A quantum dot of 17 unit cubes in two layers

Layer 1:
A B · ·
C D · ·
E F G H

Layer 2:
· I J ·
K L M ·
N O P Q

Layers are stacked along z, with x to the right and y up the page. Bound the lowest eigenvalue λ of the continuum −∇² in the union of A to Q, with ψ = 0 on its surface. How is the kinetic energy shared between the directions?

Bounds, including the ranges in percent, are rounded outwards (lower ones down, upper ones up). Gaps and those ranges come from the printed bounds.

Enlarging the dot lowers λ, so the enclosing 4×3×2 box gives λ ≥ π²(1/16 + 1/9 + 1/4) ≥ 4.180. The ball of the same volume 17, with a radius just under 1.5951, lies lower too (Faber–Krahn), so λ ≥ π²/1.5951² ≥ 3.879. Along a wall-to-wall chord of length ℓ, the kinetic energy is at least π²/ℓ² per unit probability. Summed over the axis-parallel chords through a point, 1/ℓ² is 1/16 + 1/9 + 1/4 = 61/144 in E, F, O and P; 1/9 + 1/9 + 1/4 = 17/36 in L; 1/16 + 1/4 + 1/4 = 9/16 in N; 1/9 + 1/4 + 1/4 = 11/18 in B, C, D, I and K; 1/9 + 1/9 + 1 = 11/9 in M; 1/16 + 1/4 + 1 = 21/16 in G, H and Q; and no less in A and J. So λ ≥ 61π²/144 ≥ 4.180.

A plane section, which costs at least its own lowest level (certified separately), can replace two of the chords. Each cube then pays for its section and for the chord normal to it.

normal | sections and their lower bounds | a cheapest cube | λ ≥
x | BDFILO 3.56; ACEKN 4.69; GJMP 9.35; HQ 12.33 | F: 3.56 + π²/16 | 4.17
y | EFGHNOPQ 3.08; CDKLM 4.69; ABIJ 8.58 | E: 3.08 + π²/9 | 4.17
z | IJKLMNOPQ 2.67; ABCDEFGH 3.47 | I: 2.67 + π²/4 | 5.13

The inscribed 2×2×2 box CDEFKLNO gives λ ≤ 3π²/4 ≤ 7.403. A better trial state mixes the normalized ground states of four boxes, each extended by zero: u₁ on CDEFKLNO (2×2×2, level 7.403), u₂ on EFGHNOPQ (4×1×2, level 12.96), u₃ on BDFILO (1×3×2, level 13.44) and u₄ on IJLMOP (2×3×1, level 13.44). Where they overlap, (∫uᵢuⱼ, ∫∇uᵢ·∇uⱼ) is (0.360, 2.00) for u₁u₂; (0.486, 2.94) for u₁u₃; (0.154, 0.170) for u₁u₄; (0.207, 0.868) for u₂u₃; (0.182, 0.763) for u₂u₄; (0.360, 2.18) for u₃u₄. These are rounded to the safe side, and ψ = 10u₁ + u₂ + u₃ + 2u₄ has ∫ψ² ≥ 131.662 and ∫|∇ψ|² ≤ 939.568, so λ ≤ 7.137.

Hersch's method gives each shared face its own number p, and adds p∫ψ² over that face to the energy on one side and −p∫ψ² on the other, which changes nothing in total. Each cube then separates into intervals with these Robin coefficients at their ends (∞ at walls), and λ is at least the lowest cube's level. The table gives each interval's two coefficients and its ground state, with rounded constants and coordinates measured within the cube, and adds up the exact levels, each rounded down.

cube | x ends: ground state | y | z | level ≥
A | (∞, −1.1): sinh(0.553x) | (−1.9, ∞): sinh(1.80(1−y)) | (∞, ∞): sin(πz) | −0.31 − 3.24 + 9.86 = 6.31
B | (1.1, ∞): sin(2.06(1−x)) | (−1.2, ∞): sinh(0.790(1−y)) | (∞, 0): sin(πz/2) | 4.24 − 0.63 + 2.46 = 6.07
C | (∞, −0.5): sin(1.17x) | (0.3, 1.9): sin(1.23(1−y) + 0.58) | (∞, 0.4): sin(1.79z) | 1.35 + 1.52 + 3.20 = 6.07
D | (0.5, ∞): sin(1.84(1−x)) | (0, 1.2): cos(0.918y) | (∞, −0.3): sin(1.35z) | 3.37 + 0.84 + 1.82 = 6.03
E | (∞, −0.3): sin(1.35x) | (∞, −0.3): sin(1.35y) | (∞, 0): sin(πz/2) | 1.82 + 1.82 + 2.46 = 6.10
F | (0.3, 2): sin(1.25(1−x) + 0.56) | (∞, 0): sin(πy/2) | (∞, −0.2): sin(1.43z) | 1.55 + 2.46 + 2.05 = 6.06
G | (−2, 2): exp(−2x) | (∞, ∞): sin(πy) | (∞, −0.9): sin(0.542z) | −4.00 + 9.86 + 0.29 = 6.15
H | (−2, ∞): sinh(1.92(1−x)) | (∞, ∞): sin(πy) | (∞, −1): z | −3.67 + 9.86 = 6.19
I | (∞, 2.3): sin(2.35x) | (−1.5, ∞): sinh(1.29(1−y)) | (0, ∞): cos(πz/2) | 5.50 − 1.66 + 2.46 = 6.30
J | (−2.3, ∞): sinh(2.25(1−x)) | (−0.5, ∞): sin(1.17(1−y)) | (∞, ∞): sin(πz) | −5.06 + 1.35 + 9.86 = 6.15
K | (∞, −0.5): sin(1.17x) | (0.4, ∞): sin(1.79(1−y)) | (−0.4, ∞): sin(1.26(1−z)) | 1.35 + 3.20 + 1.59 = 6.14
L | (0.5, 1.9): cos(1.32x − 0.36) | (0.2, 1.5): cos(1.11y − 0.18) | (0.3, ∞): sin(1.74(1−z)) | 1.75 + 1.23 + 3.03 = 6.01
M | (−1.9, ∞): sinh(1.80(1−x)) | (−0.6, 0.5): cosh(0.643(1−y) + 1.0) | (∞, ∞): sin(πz) | −3.24 − 0.42 + 9.86 = 6.20
N | (∞, −0.2): sin(1.43x) | (∞, −0.4): sin(1.26y) | (0, ∞): cos(πz/2) | 2.05 + 1.59 + 2.46 = 6.10
O | (0.2, 1.3): cos(1.07x − 0.19) | (∞, −0.2): sin(1.43y) | (0.2, ∞): sin(1.69(1−z)) | 1.14 + 2.05 + 2.85 = 6.04
P | (−1.3, 2.8): sinh(1.21(1−x) + 0.46) | (∞, 0.6): sin(1.88y) | (0.9, ∞): sin(1.99(1−z)) | −1.47 + 3.53 + 3.97 = 6.03
Q | (−2.8, ∞): sinh(2.78(1−x)) | (∞, ∞): sin(πy) | (1, ∞): sin(2.03(1−z)) | −7.72 + 9.86 + 4.11 = 6.25

Hence λ ≥ 6.01, set by L, which beats the planes' 5.13. Subdividing tightens this. Each row below uses the optimal p on its grid for the lower bound, and Rayleigh–Ritz with piecewise triquadratic functions for the upper one. Graded parts grow as 1:3:5 from both ends.

parts per side | numbers p | functions | lower | upper | gap/upper | time
1 | 27 | 57 | 6.08 | 6.63 | 8.3% | 10 ms
2 equal | 312 | 739 | 6.23 | 6.53 | 4.6% | 60 ms
4 equal | 2880 | 7239 | 6.35 | 6.50 | 2.3% | 0.7 s
4 graded | 2880 | 7239 | 6.389 | 6.483 | 1.4% | 0.7 s
6 graded | 10152 | 26027 | 6.429 | 6.477 | 0.74% | 7.0 s

Let T be the ground state's kinetic energy along one axis. Multiplying that term by t is the same as dividing lengths along the axis by √t, and the new level is at most 6.477 + (t − 1)T.

axis | t | lower | upper | hence
x | 0.64 | 5.664 | 5.742 | T ≤ 2.26
x | 1.44 | 7.17 | 7.30 | T ≥ 1.57
y | 0.64 | 5.701 | 5.776 | T ≤ 2.16
y | 1.44 | 7.12 | 7.25 | T ≥ 1.46
z | 0.64 | 5.380 | 5.477 | T ≤ 3.05
z | 1.44 | 7.558 | 7.649 | T ≥ 2.45

With 6.429 ≤ λ ≤ 6.477, T is 24% to 36% of λ along x (the best trial state has 30.0%), 22% to 34% of λ along y (the best trial state has 28.2%) and 37% to 48% of λ along z (the best trial state has 41.8%).